A one-dimensional cluster A₂B with contact forces

The real line holds two bosons A of mass 1 and a fixed centre B. H = Σpᵢ²/2mᵢ + Σgᵢⱼδ(xᵢ − xⱼ) over three pairs (ħ = 1), where g(AA) = −3 and g(AB) = −4. Is A₂B stable, and where is the bottom E of its spectrum?

Decimal bounds, including those on the margin of stability, are rounded outwards (lower ones down, upper ones up). Percentages come from the printed bounds.

A pair of reduced mass μ has the cusp exp(−κ|x|), with κ = −μg: κ(AA) = 3 × 1/2 = 3/2 and κ(AB) = 4 × 1 = 4. So A₂ is bound at −½ × 3/2 × 3 = −9/4 and AB is bound at −½ × 4 × 4 = −8.

Share each particle's kinetic energy equally among its attractive pairs (two for A), which then have reduced masses μ(AA) = 1 and μ(AB) = 2. That gives E ≥ −Σμg²/2 = −73/2 = −36.5000.

Barta: E is at least the least Hψ/ψ of any positive ψ. The product ψ of the three cusps cancels every δ, and decays in each gap at the rate a = Σκ of the pairs spanning it. With vᵢ = −∂ᵢ ln ψ/mᵢ, the two orderings up to reflection have
ordering | a | v | Hψ/ψ = −Σ½mv² | probability
AAB | 11/2, 8 | −11/2, −5/2, 0 | −121/8 − 25/8 = −73/4 | 11/19
ABA | 11/2, 11/2 | −11/2, 0, 11/2 | −121/8 − 121/8 = −121/4 | 8/19
The least value, in ABA, proves E ≥ −121/4 = −30.2500. The probabilities go as 1/Πa, halved for ABA with no separate mirror image, and averaging gives E ≤ −1771/76 ≤ −23.3026.

The v need not be a gradient. Squaring ∂ᵢ + mᵢvᵢ proves E ≥ −max Σ½mv² whenever the separation speeds of two neighbours, before and after their exchange, add up to at least −2g: 6 for AA and 8 for AB. The centre B keeps v = 0. The optimum rounds to this, with v reversed and negated in mirror images.
ordering | v | Σ½mv²
AAB | −6.13, −3.13, 0 | 23.6869
ABA | −4.87, 0, 4.87 | 23.7169
In AAB, for instance, AA has 2 × 3 = 6 and AB has 3.13 + 4.87 = 8 with ABA. Hence E ≥ −23.7169.

For an upper bound, let the rate in a gap depend freely on the two groups that it separates: a = 5.4 for A–AB and 8.5 for B–A₂.
ordering | probability | v | Σ½mv² | contacts Σga
AAB | 0.5596 | −5.4, −3.1, 0 | 19.39 | −16.2 − 34 = −50.2
ABA | 0.4404 | −5.4, 0, 5.4 | 29.16 | −21.6 − 21.6 = −43.2
The unrounded entries give E ≤ −23.4270, and sums of 3, 8 and 24 such functions, with identical particles told apart and then symmetrized, give −23.5195, −23.5442 and −23.5511 (0.60 s).

Against E ≤ −23.5511, relative gaps are 55% for shared kinetic energy, 28% for Barta and 0.64% for the unrounded v, whose bound is −23.7016 (6 ms). Uncertified, the optimum's multipliers (and the trial state) give probability 0.512 (0.538) to AAB and 0.488 (0.462) to ABA, while ⟨δ⟩ is 3.14 (3.06) for AA and 4.75 (4.74) for AB.

Thresholds are −8 for A + AB and −9/4 for B + A₂. So A₂B is stable, by at least 15.5511 and at most 15.7016, against A + AB.